Casimir bounds for spins 3/2 on a 15-site fragment of the honeycomb lattice

All 15 sites have spin s = 3/2. H = Σ J Sᵢ·Sⱼ over 17 bonds:
J = 3 on 2–3, 3–5, 4–7, 5–8, 6–9, 7–10, 8–11, 9–12, 11–14, 13–14
J = 2 on 5–6, 7–8, 11–12
J = 1 on 1–3, 2–4, 10–13, 14–15
Bound E₀, the lowest of its 1.1×10⁹ energies, by splitting H into solvable pieces.

Bounds are rounded outwards (lower ones down, upper ones up). Gaps, the slack and its shares come from the printed numbers.

If H is a sum of pieces, E₀ is at least the sum of their lowest eigenvalues. S(A) sums the spins on the sites A, so S(A)² = Σ s(s+1) + 2Σ Sᵢ·Sⱼ. Two such spins of sizes a and b, coupled to c (written a ⊗ b → c), have S(A)·S(B) = [c(c+1) − a(a+1) − b(b+1)]/2. Images are under (1 15)(2 13)(3 14)(4 10)(5 11)(6 12).

Minimizing each bond, E₀ ≥ −4×(3/2)×(3/2 + 1) − 10×3×(3/2)×(3/2 + 1) − 3×2×(3/2)×(3/2 + 1) = −150. That would need S₃·S(1,2,5) = −3×3.75 = −11.25, below its minimum −8.25.

A star is a site with some of its neighbours. A linear program shares the couplings among stars:
  2 S₅·S(3,6,8) ≥ −2×(3/2)×(9/2 + 1) = −16.5; likewise S₁₁·S(8,12,14)
  2 S₇·S(4,8,10) ≥ −2×(3/2)×(9/2 + 1) = −16.5
  S₂·S(3,4) ≥ −(3/2)×(3 + 1) = −6; likewise S₁₃·S(10,14)
  S₃·S(1,2) ≥ −(3/2)×(3 + 1) = −6; likewise S₁₄·S(13,15)
  S₃·S(2,5) ≥ −(3/2)×(3 + 1) = −6; likewise S₁₄·S(11,13)
  S₇·S(4,10) ≥ −(3/2)×(3 + 1) = −6
  S₈·S(5,11) ≥ −(3/2)×(3 + 1) = −6
  3 S₉·S(6,12) ≥ −3×(3/2)×(3 + 1) = −18
Pairs in several pieces get their full J: 3×1 = 3 on 2–3; 2 + 1 = 3 on 3–5, 4–7, 5–8 (and pairs equivalent by symmetry). So E₀ ≥ −2×16.5 − 16.5 − 2×6 − 2×6 − 2×6 − 6 − 6 − 18 = −115.5.

Any state's mean energy bounds E₀ from above. A collinear state with 3, 4, 6, 8, 10, 12, 14 down satisfies every bond and gives −10×6.75 − 3×4.5 − 4×2.25 = −90. In a coupled state Sᵢ acts as gᵢS(A) (projection theorem), with g = 1 at first. Joining A to B adds the energy K times the product S(A)·S(B), where K = Σ J gᵢgⱼ over the bonds between them:
  Align S(1,2,5) to 9/2: g = 1/3.
  Align S(4,8,10) to 9/2: g = 1/3.
  Align S(6,12) to 3: g = 1/2.
  Align S(11,13,15) to 9/2: g = 1/3.
  S(11,13,15) with S₁₄, 9/2 ⊗ 3/2 → 3: product (12 − 24.75 − 3.75)/2 = −8.25, K = 2×3×(1/3) + 1×(1/3) = 7/3, energy −19.25; g scales by (24.75 − 8.25)/12 = 11/8 and −3/8.
  S(6,12) with S₉, 3 ⊗ 3/2 → 3/2: product (3.75 − 12 − 3.75)/2 = −6, K = 2×3×(1/2) = 3, energy −18; g scales by (12 − 6)/3.75 = 8/5 and −3/5.
  S(1,2,5) with S₃, 9/2 ⊗ 3/2 → 3: product (12 − 24.75 − 3.75)/2 = −8.25, K = 1×(1/3) + 2×3×(1/3) = 7/3, energy −19.25; g scales by (24.75 − 8.25)/12 = 11/8 and −3/8.
  S(4,8,10) with S₇, 9/2 ⊗ 3/2 → 3: product (12 − 24.75 − 3.75)/2 = −8.25, K = 2×3×(1/3) + 2×(1/3) = 8/3, energy −22; g scales by (24.75 − 8.25)/12 = 11/8 and −3/8.
  S(1,2,3,5) with S(11,13,14,15), 3 ⊗ 3 → 6: product (42 − 12 − 12)/2 = 9, K = 0, energy 0; g scales by 1/2 and 1/2.
  S(4,7,8,10) with S(6,9,12), 3 ⊗ 3/2 → 9/2: product (24.75 − 12 − 3.75)/2 = 4.5, K = 0, energy 0; g scales by (12 + 4.5)/24.75 = 2/3 and 1/3.
  S(1,2,3,5,11,13,14,15) with S(4,6…10,12), 6 ⊗ 9/2 → 3/2: product (3.75 − 42 − 24.75)/2 = −31.5, K = 2×1×(11/48)×(11/36) + 2×2×(11/48)×(4/15) + 2×3×(11/48)×(11/36) = 869/1080, energy −6083/240.
So E₀ ≤ −2×19.25 − 18 − 22 − 6083/240 < −103.84, with S = 3/2.

method | certified E₀ | relative gap to −108.32
17 bonds | ≥ −150.00 | 38%
+ 31 stars | ≥ −115.50 | 6.6%
+ mixtures of S(A)², S(B)², S(A)·S(B) on pairs, ≤ 6 connected sites, stars or bicliques (1 s) | ≥ −115.50 | 6.6%
SDP, ⟨O†O⟩ ≥ 0 for O linear in the spins (57 moments, <0.1 s) | ≥ −150.01 | 38%
SDP, O quadratic (2886 moments, 12 s) | ≥ −108.86 | 0.50%
collinear | ≤ −90.00 | 17%
coupled | ≤ −103.84 | 4.1%
matrix-product state (80 multiplets kept, S = 3/2, 4 s) | ≤ −108.32 | 0

Uncertified ⟨Sᵢ·Sⱼ⟩, averaged over images, in the matrix-product state (coupled state in brackets): −2.37 (−2.75) on 1–3, −2.98 (−2.75) on 2–3, −2.51 (−2.21) on 2–4, −2.59 (−2.75) on 3–5, −2.86 (−2.75) on 4–7, −2.50 (−1.93) on 5–6, −2.67 (−2.21) on 5–8, −2.93 (−3.00) on 6–9, −2.22 (−2.75) on 7–8. The last split's slack, −108.32 + 115.5 = 7.18, divides among its pieces by how far their means in that state (from unrounded correlations) exceed their minima:
piece | mean | minimum | share with images
2 S₅·S(3,6,8) | −15.5 | −16.5 | 28%
S₃·S(1,2) | −5.35 | −6 | 18%
S₂·S(3,4) | −5.49 | −6 | 14%
S₃·S(2,5) | −5.57 | −6 | 12%
S₈·S(5,11) | −5.33 | −6 | 9%
2 S₇·S(4,8,10) | −15.87 | −16.5 | 9%
3 S₉·S(6,12) | −17.61 | −18 | 5%
S₇·S(4,10) | −5.71 | −6 | 4%
Rounding makes the shares total 99%.